A two-dimensional donor near a hard hyperbolic hollow

Let r₁ and r₂ be the distances from z = −0.5 and z = 0.5 on the axis. An electron is kept to r₁ − r₂ > 0.5, with ψ = 0 on the boundary and H = −½∇² − 1/r₂, in effective atomic units. Enclose E, the lowest level that is odd in y, in the continuum (y, z) plane.

Bounds are rounded outwards (lower ones down, upper ones up), as are the least and greatest ratios before they are added. Gaps come from the printed numbers.

Removing the wall gives E ≥ −2/9.

With ξ, η = (r₁ ± r₂) and ψ = y f(ξ)g(η), 2r₁r₂(H − ε)ψ/ψ = α(ξ) + β(η), where
  αf = (1 − ξ²)f″ − 3ξf′ − (½εξ² + ξ)f,
  βg = (η² − 1)g″ + 3ηg′ + (½εη² − η)g.
For positive f and g that vanish at the wall, min α + min β ≥ 0 proves E ≥ ε, and max α + max β ≤ 0 proves E ≤ ε, since (H − ε)ψ/ψ then has one sign (Barta). Write ε = −p²/0.5. Put t = (ξ − 1)/(ξ + 1) in f and η = 1 − ½t in g, with derivatives in t from now on. The form f = e^(−pξ)(ξ + 1)^σ u(t), with σ = 0.5/p − 1.5, keeps α bounded. When a quotient's numerator and denominator are expanded in t^j(1 − t)^(n − j), it is a weighted mean of the ratios of their coefficients.

At p = 0.15:
  36αu = −(36t − 72t² + 36t³)u″ − (54 + 38.4t − 114t²)u′ − (117.99 + 154t)u,
  u = 2 + 5t + t²,
  α = (−505.98 − 1269.95t − 250.79t² + 2t³)/[36(2 + 5t + t²)],
  with ratios −505.98/72 ≈ −7.028, −2787.89/396 ≈ −7.040, −4308.63/612 ≈ −7.040, −2024.72/288 ≈ −7.030.
  βg = −(4t − t²)g″ − (6 − 3t)g′ − (1.0225 − 0.5225t + 0.005625t²)g, and a finite β needs g″(1) = −g′(1),
  g = (1 − t)(64 − 23t + t²) = 64 − 87t + 24t² − t³,
  β = (456.56 − 162.0425t + 1.6t² + 0.651875t³ − 0.005625t⁴)/(64 − 23t + t²),
  with ratios 456.56/64 ≈ 7.134, 1664.1975/233 ≈ 7.142, 2254.8325/316 ≈ 7.136, 1343.964375/189 ≈ 7.111, 296.76375/42 ≈ 7.066.
Since −7.05 + 7.06 > 0, E ≥ −0.04500.

At p = 0.148:
  1369αu = −(1369t − 2738t² + 1369t³)u″ − (2053.5 + 1594.552t − 4458.5t²)u′ − (4588.427424 + 6116t)u,
  u = 1 + 3t + t²,
  α = (−10748.927424 − 31509.938272t − 7274.031424t² + 63t³)/[1369(1 + 3t + t²)],
  with ratios −10748.927424/1369 ≈ −7.8517, −63756.720544/8214 ≈ −7.7620, −102540.69024/13690 ≈ −7.4902, −49469.89712/6845 ≈ −7.2272.
  βg = −(4t − t²)g″ − (6 − 3t)g′ − (1.021904 − 0.521904t + 0.005476t²)g,
  g = (1 − t)(43 − 16t + t²) = 43 − 59t + 17t² − t³,
  β = (310.058128 − 124.207664t + 5.392164t² + 0.60952t³ − 0.005476t⁴)/(43 − 16t + t²),
  with ratios 310.058128/43 ≈ 7.2107, 1116.024848/156 ≈ 7.1540, 1493.11794/211 ≈ 7.0764, 879.003368/126 ≈ 6.9762, 191.846672/28 ≈ 6.8517.
Since −7.227 + 7.211 < 0, E ≤ −0.04380.

Polynomials fitted to flatten α and β do better, and are checked exactly. Numerical solutions guide the fits and each ε. The ranges are taken at ε ≈ E, and gaps are relative to the free level's binding 2/9.
degree | range of α | range of β | lower | upper | relative gap | seconds
2 | 8.1e-4 | 0.52 | −0.0453 | −0.0428 | 0.011 | 0.09
3 | 1.8e-5 | 0.028 | −0.04462 | −0.04448 | 6.3e-4 | 0.09
4 | 9.4e-7 | 0.0013 | −0.0445310 | −0.0445245 | 2.9e-5 | 0.09
6 | 1.1e-8 | 8.1e-6 | −0.044527827 | −0.044527787 | 1.8e-7 | 0.1
α and β approach the separation constants −7.133 and 7.133 (uncertified).

Scaling the wall and both foci together:
nucleus's z | lower | upper
0.35 | −0.04333 | −0.04332
0.45 | −0.04412 | −0.04411
0.5 | −0.04453 | −0.04452
0.7 | −0.04629 | −0.04628